Order of two Bloch levels at k = (0, 0, 1) in a body-centred tetragonal lattice with space group I4₁/amd

A particle in the infinite continuum has H = −∇² + V, with

V = 0.6 C₁
C₁ = cos x cos z − sin y sin z

The coordinates are the phases bᵢ·r of the conventional cell's reciprocal basis, so ∇² = ∂x² + ∂y² + 0.25∂z², with energies in units of ħ²b₁²/2m. Reciprocal vectors G = (h, j, l) have integer entries with h + j + l even, and |G|² = h² + j² + 0.25l².

At Bloch vector k = (0, 0, 1), sector A is even under (x, y, z) → (x, −y + π, z) and (−y + π/2, −x + π/2, −z + 3π/2). Sector B is even under (−x, y, z), and odd under (x, −y + π, z) and (x, y + π, −z). Bound their lowest levels, E_A and E_B, and Δ = E_B − E_A.

Bounds are rounded outwards (lower ones down, upper ones up). Percentages, and bounds on Δ for this V, come from the printed numbers.

Term by term V ≥ −(0.6×2) = −1.2, and subdividing the cell proves V ≥ v = −0.849.

Sector A has symmetrized waves of kinetic energy 0.25, 1, 2, …, of which six are needed.

function | kinetic energy t | mean square
f₁ = cos z − sin z | 0.25 | 1
f₂ = cos x + sin y | 1 | 1
f₃ = cos x cos 2z − sin y cos 2z | 2 | 1/2
f₄ = cos x sin 2z + sin y sin 2z | 2 | 1/2
f₅ = cos x sin y cos z − cos x sin y sin z | 2.25 | 1/4
f₆ = cos 2x cos z + cos 2y sin z | 4.25 | 1/2

C₁f₁ = (1/2) f₂ + (1/2) f₃ − (1/2) f₄
Vf₁ = 0.3 f₂ + 0.3 f₃ − 0.3 f₄
C₁f₂ = (1/2) f₁ + f₅ + (1/2) f₆
Vf₂ = 0.3 f₁ + 0.6 f₅ + 0.3 f₆

So f₁ has energy θ = 0.25, and squared couplings (after normalization) w₂ = 0.3² = 0.09, w₃ = 0.3²/2 = 0.045 and w₄ = 0.3²/2 = 0.045. Orthogonal to f₁ and f₂, H ≥ t + v ≥ 2 − 0.849 = 1.151. So E = 0.062 is a lower bound if the Schur complement of H − E on f₁ and f₂ is nonnegative. Each other function lowers that by at most the product of its couplings over t + v − E, which leaves [[a, b], [b, c]], with
a = 0.188 − 0.09/1.089 ≥ 0.1053
c = 0.938 − 0.09/1.339 − 0.045/3.339 ≥ 0.8573
b = 0.3
As a > 0 and ac ≥ b², E_A ≥ 0.062. From above, f₁ + u f₂ has energy (0.25 + 0.6 u + u²)/(1 + u²), and u = −0.35 gives E_A ≤ 0.145.

Sector B starts at t = 1, 2, 2.25, …, of which seven are needed.

function | t | mean square
g₁ = cos y | 1 | 1/2
g₂ = cos y cos 2z | 2 | 1/4
g₃ = cos x cos y cos z | 2.25 | 1/8
g₄ = sin 2y sin z | 4.25 | 1/4
g₅ = cos 2x cos y | 5 | 1/4
g₆ = cos 2x cos y cos 2z | 6 | 1/8
g₇ = cos x sin 2y sin 2z | 6 | 1/8

C₁g₁ = g₃ − (1/2) g₄
Vg₁ = 0.6 g₃ − 0.3 g₄
C₁g₃ = (1/4) g₁ + (1/4) g₂ + (1/4) g₅ + (1/4) g₆ − (1/4) g₇
Vg₃ = 0.15 g₁ + 0.15 g₂ + 0.15 g₅ + 0.15 g₆ − 0.15 g₇

Here θ = 1, and w₃ = 0.6²/4 = 0.09 and w₄ = 0.3²/2 = 0.045. Keeping g₁ and g₃, with E = 0.903 below 2 − 0.849:
a = 0.097 − 0.045/2.498 ≥ 0.0789
c = 0.33675 − 0.01125/0.248 − 0.01125/3.248 − 0.01125/4.248 ≥ 0.2852
b = 0.15
As a > 0 and ac ≥ b², E_B ≥ 0.903. From above, g₁ + u g₃ has energy (1 + 0.3 u + 0.5625 u²)/(1 + 0.25 u²), and u = −0.46 gives E_B ≤ 0.932.

So far 0.758 ≤ Δ ≤ 0.87, which already puts A lower. Now let P project on a sector's n functions of least kinetic energy, listed above or not. Ritz's upper bound ignores the rest. Schur's lower bound keeps the couplings to them, but lowers V to −0.849 among them. Aronszajn's lowers W = V + 0.849 ≥ 0 to WP(PWP)⁻¹PW, and also bounds the second level, which Temple's inequality needs.

sector | n | Ritz (upper) | Schur | Aronszajn | Temple | (upper − best lower)/splitting | time
A | 1 | 0.25 | −0.14 | −0.07 | −0.63 | 39% | 5 ms
A | 4 | 0.1024 | 0.0918 | 0.0934 | 0.0807 | 1.1% | 5 ms
A | 9 | 0.09569 | 0.09551 | 0.09551 | 0.09474 | 0.022% | 5 ms
A | 22 | 0.0955401 | 0.0955385 | 0.0955385 | 0.0955245 | 0.00019% | 6 ms
B | 1 | 1.00 | 0.82 | 0.85 | 0.10 | 18% | 4 ms
B | 3 | 0.930 | 0.912 | 0.912 | 0.881 | 2.2% | 4 ms
B | 7 | 0.91698 | 0.91613 | 0.91616 | 0.91315 | 0.10% | 4 ms
B | 17 | 0.9162726 | 0.9162697 | 0.9162697 | 0.9162462 | 0.00035% | 5 ms

Hence 0.8207296 ≤ Δ ≤ 0.8207341, and A is lower. Among all the levels at this k (uncertified), E_A is shared by bands 1 and 2 and E_B is shared by bands 3 and 4.

First-order perturbation theory gives Δ = 0.75. Second order gives 0.25 − 0.09/0.75 − 0.09/1.75 ≈ 0.07857 for A, which is provably too low, by about 2.1% of |Δ|. For B it gives 1 − 0.09/1.25 − 0.045/3.25 ≈ 0.91415, which is provably too low, by about 0.26% of |Δ|.

With λV in place of V, the two unrounded second-order sums predict Δ ≈ 0.75 + 0.08558 λ².

λ | predicted | certified Δ
−1 | 0.836 | [0.820, 0.821]
0.25 | 0.755 | [0.755, 0.756]
0.5 | 0.771 | [0.770, 0.771]
1 | 0.836 | [0.820, 0.821]
2 | 1.09 | [0.949, 0.950]
4 | 2.12 | [1.19, 1.20]